A strict-correlation bound on the ground state of three electrons hopping on 10 sites of a body-centred cubic lattice

A finite lattice model has three spin-½ electrons, at most two per site. With coordinates in units of 1/√3, the sites are A (3,1,0), B (3,3,0), C (2,0,1), D (4,0,1), E (2,2,1), F (4,2,1), G (3,1,2), H (1,3,2), J (4,2,3), K (0,4,3). The Coulomb pair energy 120/r is rounded to w = 120, 104, 73, 63, 60, 48, 46, 42, 40, 35 at squared distances r² = 1, 4/3, 8/3, 11/3, 4, 19/3, 20/3, 8, 9, 12. A pair on one site has w = 180. A trap 12r² around E gives the rounded site energies v = A 12, B 12, C 16, D 32, E 0, F 16, G 12, H 12, J 32, K 48. With n_i counting the particles on site i, the Hamiltonian is Ĥ = T + Σ v_i n_i + W, where W is the total repulsion and T hops with amplitude −t = −30 along the bonds AC, AD, AE, AF, BE, BF, CG, DG, EG, EH, FG, GJ, HK. E₀ is its lowest eigenvalue.

Bounds are rounded outwards (lower ones down, upper ones up). Gaps come from the printed numbers.

The pair energies are
    A   B   C   D   E   F   G   H   J   K
A 180 104 120 120 120 120 104  60  63  40
B     180  63  63 120 120  73  73  63  48
C         180 104 104  73 120  63  60  42
D             180  73 104 120  48  73  35
E                 180 104 120 120  73  60
F                     180 120  63 104  42
G                         180  73 120  48
H                             180  63 120
J                                 180  46
K                                     180

Upper bounds. Without hopping, the best configuration (list of occupied sites) is BCK, with repulsion 63 + 48 + 42 = 153 and site energy 76, so E₀ ≤ 229. A trial vector from diagonalizing 450 states of least |S_z| gives E₀ ≤ 66.20, with ⟨n⟩ = A 0.38, B 0.19, C 0.22, D 0.19, E 0.26, F 0.30, G 0.41, H 0.42, J 0.07, K 0.56. Gaps are relative to the 162.80 that hopping gains.

Lower bounds. For any potential u, Ĥ = (T + Σ (v_i + u_i) n_i) + (W − Σ u_i n_i). The first part describes free fermions, and is at least the sum of its lowest filled levels, which are rounded down here. The second is classical, and is at least its minimum over the 210 configurations.
1. Take u = 0. The filled levels sum to −2·82.34 − 25.40 = −190.08. The classical minimum is 146, at BDK. So E₀ ≥ −44.08 (gap 68%).
2. Take u = −v, which leaves bare hopping. The filled levels sum to −2·94.57 − 41.03 = −230.17. The classical minimum is 153 + 76 = 229, at BCK. So E₀ ≥ −1.17 (gap 41%).
3. Take the mean field of the trial occupations, Σ_{j≠i} w_ij ⟨n_j⟩ + 90⟨n_i⟩, rounded and shifted: u = (73, 50, 57, 50, 106, 73, 81, 57, 29, 0). The filled levels sum to −2·8.60 + 23.98 = 6.78. The classical minimum is 199 − 187 = 12, at CFH (tied with DEK). So E₀ ≥ 18.78 (gap 29%).
4. Maximize over u, which is Kohn–Sham theory with the strictly correlated functional, and round: u = (82, 59, 55, 36, 107, 74, 85, 45, 34, 0). The filled levels sum to −2·7.12 + 19.33 = 5.09. The classical minimum is 237 − 212 = 25, at AGH (tied with AGK, AHJ, BGK, CFH, DEK and EFK). So E₀ ≥ 30.09 (gap 22%).

Before u is rounded, mixtures of the free ground states and of the classical minima share one density, A 0.35, B 0.15, C 0.24, D 0.26, E 0.27, F 0.25, G 0.42, H 0.51, J 0.07, K 0.49 (uncertified; rounding makes them total 3.01). The determinant of the filled levels is itself a trial state, with energy at most 76.5. The gap of 36.11 has two sources: the trial vector lies 6.75 above step 4's sum of levels and 29.36 above its classical minimum. Eight of the vector's likeliest configurations are
configuration | repulsion W | Σu | W − Σu above its minimum | probability
AGK | 104 + 40 + 48 = 192 | 167 | 0 | 0.057
AGH | 104 + 60 + 73 = 237 | 212 | 0 | 0.046
FGK | 120 + 42 + 48 = 210 | 159 | 26 | 0.035
EGK | 120 + 60 + 48 = 228 | 192 | 11 | 0.034
AFK | 120 + 40 + 42 = 202 | 156 | 21 | 0.031
BGK | 73 + 48 + 48 = 169 | 144 | 0 | 0.031
AEK | 120 + 40 + 60 = 220 | 189 | 6 | 0.030
FGH | 120 + 63 + 73 = 256 | 204 | 27 | 0.028

Changing the hopping, with u optimized anew and each gap relative to that hopping's gain:
t | E₀ ≥, with u = 0 | E₀ ≥, best u | E₀ ≤ | gap
2 | 153.0 | 225.53 | 227.59 | 146%
8 | 117.7 | 188.51 | 209.41 | 107%
20 | 30.9 | 103.58 | 136.69 | 36%
30 | −44.1 | 30.09 | 66.20 | 22%
80 | −424.8 | −345.33 | −304.84 | 7.6%
200 | −1344.0 | −1259.93 | −1217.43 | 2.9%